Boundary terms in a cluster bound for the Hubbard model on the ladder with decorated rungs at n = 1

Spin-½ electrons move on an infinite one-dimensional lattice with sites A, B and C in each cell. Each cell's bonds, with the far end's cell offset in brackets, are of two types:
  α (legs): A–A(1), C–C(1), with t = 1
  β (rungs): A–B, B–C, with t = 0.5
Coordination numbers are 3 for A and C, and 2 for B.

  H = −Σ_bonds t T_ij + Σ_sites (U/2) q_i²,

with T_ij = Σ_σ (c†_iσ c_jσ + h.c.) and q_i = n_i − 1. Here U = 2. There is n = 1 electron per site, and e is the ground-state energy per site.

Take the cluster A0 A1 A2 B2 A3 A4, with sites numbered 1 to 6 in that order. Sites are named by position, so B1 is site B of cell 1. Which equalities between the means of equivalent operators raise its lower bound on e most, once the weights of H's own terms are optimized?

Bounds are rounded outwards (lower ones down, upper ones up). Gaps and percentages come from the printed numbers.

Averaging a ground state over the lattice's symmetries keeps its energy and gives equivalent terms equal means. The equivalent sites are A ~ C. So if a cluster operator h has the same total coefficient, for each type of term, as one cell of H, then 3e = ⟨h⟩, which is at least the lowest level λ of h over all sectors of particle number and Sᶻ. Particle–hole symmetry makes a chemical potential unnecessary. A cluster's means refer to the lowest state of h, or to a mixture if there are several. The cluster has the bonds α 12 23 35 56, β 34. Equal weights give
  h = −0.5(T_12 + T_23 + T_35 + T_56) − T_34 + 0.4(q_1² + q_2² + q_3² + q_5² + q_6²) + q_4²,
and e ≥ −1.0231. The largest sector has 400 states. Some of the means that should agree are (uncertified)
  q_1² 0.319, q_2² 0.342, q_3² 0.381;
  T_12 1.779, T_23 0.584.
The optimized weights round to
  h = −0.15(T_12 + T_56)/2 − 1.85(T_23 + T_35)/2 − T_34 − 0.04(q_1² + q_6²)/2 + 0.42(q_2² + q_5²)/2 + 1.62 q_3² + q_4².
With 0, 1, 2, … electrons the lowest levels are about 3.00, 0.18, −1.72, −2.17, −2.339, −2.379, −2.379, −2.379, −2.339, −2.17, −1.72, 0.18, 3.00. The proved minimum gives e ≥ −2.3795/3 ≥ −0.7932.

Upper bounds come from trial states. Uncorrelated sites, filled at random so as to minimize just the on-site terms, have energy 0. A Hartree–Fock state in a doubled cell (local spins up to 0.41, hardly any net spin) gives e ≤ −0.6329. Matrix-product states of bond dimension 16, 40 and 100 give e ≤ −0.6453, −0.6610 and −0.6724. A gap is the distance from a lower bound to −0.6724, relative to the energy 0.6724 gained over the uncorrelated sites.

If operators F and G are equivalent in the lattice, a multiple of F − G may be added to h, and the best one forces ⟨F⟩ = ⟨G⟩. Below, operators are averaged over the permutations generated by (1 6)(2 5). We write S_i for the spin at i, P_ij = c†_i↑ c†_i↓ c_j↓ c_j↑ + h.c., X_ij = Σ_σ (c†_iσ c_jσ + h.c.)(n_i,−σ − ½), Y_ij = Σ_σ (c†_iσ c_jσ + h.c.)(n_i,−σ − n_j,−σ)², S_ij = ½ c†_i σ c_j + h.c. (σ being the Pauli matrices) and R_kij = c†_k↑ c†_k↓ (c_i↓ c_j↑ + c_j↓ c_i↑) + h.c. For the five types of operator whose means disagree most, among simple ones on up to three orbitals, imposing just the most violated relation gives
  S_2·S_13 − S_3·S_25, with mean 0.073: e ≥ −0.7879;
  Y_12 − Y_23, with mean 0.074: e ≥ −0.7909;
  S_2·S_3 − S_1·S_2, with mean 0.052: e ≥ −0.7911;
  R_213 − R_325, with mean 0.035: e ≥ −0.7910;
  q_3 T_25 − q_2 T_13, with mean 0.035: e ≥ −0.7914.
Each step below makes such trials and keeps the best, reoptimizing all coefficients. An arrow is a translation, and ~ another symmetry.
step | F | G | their sites | ⟨F⟩, ⟨G⟩ before | both after | lower bound | its rise as a share of the starting gap
1 | S_2·S_13 | S_3·S_25 | A1 A0 A2 → A2 A1 A3 | −0.256, −0.329 | −0.299 | −0.7879 | 4.4%
2 | S_2·S_36 | S_1·S_25 | A1 A2 A4 → A0 A1 A3 | 0.190, 0.122 | 0.166 | −0.7863 | 1.3%
3 | q_2² S_3·S_5 | q_3² S_1·S_2 | A1 A2 A3 ~ A2 A0 A1 | −0.058, −0.080 | −0.065 | −0.7849 | 1.2%
4 | S_2·S_5 | S_1·S_3 | A1 A3 → A0 A2 | 0.052, 0.028 | 0.031 | −0.7826 | 1.9%
5 | X_31 | X_25 | A2 A0 ~ A1 A3 | 0.003, −0.016 | −0.001 | −0.7819 | 0.6%
6 | P_13 | P_25 | A0 A2 → A1 A3 | −0.012, −0.023 | −0.013 | −0.7816 | 0.2%
7 | Y_12 | Y_23 | A0 A1 → A1 A2 | 0.861, 0.832 | 0.833 | −0.7813 | 0.2%
8 | S_2·S_3 | S_1·S_2 | A1 A2 → A0 A1 | −0.193, −0.201 | −0.193 | −0.7811 | 0.2%
9 | X_13 | X_31 | A0 A2 ~ A2 A0 | 0.010, −0.004 | −0.001 | −0.7809 | 0.2%
10 | q_1 q_3 | q_2 q_5 | A0 A2 → A1 A3 | −0.011, −0.021 | −0.012 | −0.7807 | 0.2%
11 | R_236 | R_125 | A1 A2 A4 → A0 A1 A3 | −0.184, −0.199 | −0.185 | −0.7805 | 0.2%
12 | q_1 T_25 | q_2 T_36 | A0 A1 A3 → A1 A2 A4 | 0.197, 0.185 | 0.185 | −0.7804 | 0.1%

Optimizing the weights of H's terms imposes 3 relations and gives −0.7932. Whole families add to that:
family | more relations | lower bound | share of that gap closed
+ S_k·S_ij | 2 | −0.7863 | 5.7%
+ q_k² S_i·S_j | 6 | −0.7889 | 3.6%
+ S_i·S_j | 2 | −0.7890 | 3.5%
+ Y_ij | 1 | −0.7909 | 1.9%
+ R_kij | 2 | −0.7910 | 1.8%
+ q_k T_ij | 2 | −0.7914 | 1.5%
+ q_i² q_j² | 2 | −0.7918 | 1.2%
+ P_ij | 2 | −0.7920 | 1.0%
+ q_i q_j | 2 | −0.7923 | 0.7%
+ q_k² T_ij | 4 | −0.7930 | 0.2%
+ the families on up to two orbitals together | 11 | −0.7838 | 7.8%
+ the families on up to three orbitals together | 27 | −0.7803 | 11%
The first eight families' largest mismatches at the optimized weights are S_2·S_13 −0.256 against S_3·S_25 −0.329; q_3² S_2·S_5 −0.006 against q_2² S_1·S_3 −0.033; S_2·S_3 −0.192 against S_1·S_2 −0.244; Y_12 0.895 against Y_23 0.821; R_213 0.305 against R_325 0.270; q_3 T_25 −0.270 against q_2 T_13 −0.305; q_1² q_2² 0.188 against q_2² q_3² 0.173; P_13 −0.004 against P_25 −0.031.
The family X_ij, with two relations, gains next to nothing alone and has no row. The last row took 1 s from a warm start, and the twelve chosen relations reach 99.2% of its gain over their starting point.

The gap 0.1079 of the best bound splits among the terms of H by the difference of their uncertified means:
term | coefficient per site | mean in the bound | in the best trial state | part of the gap
q_i² on A and C | 2/3 | 0.375 | 0.359 | −0.011
q_i² on B | 1/3 | 0.179 | 0.184 | 0.002
T_ij on α bonds | −2/3 | 1.158 | 1.064 | 0.063
T_ij on β bonds | −1/3 | 0.954 | 0.791 | 0.054

Result: −0.7803 ≤ e ≤ −0.6724, a gap of 16%. The lower bound comes from adding the families on up to three orbitals together, by a separate certificate that is not shown. The best mean-field energy found, −0.6329, is too high by 0.0395 to 0.1474.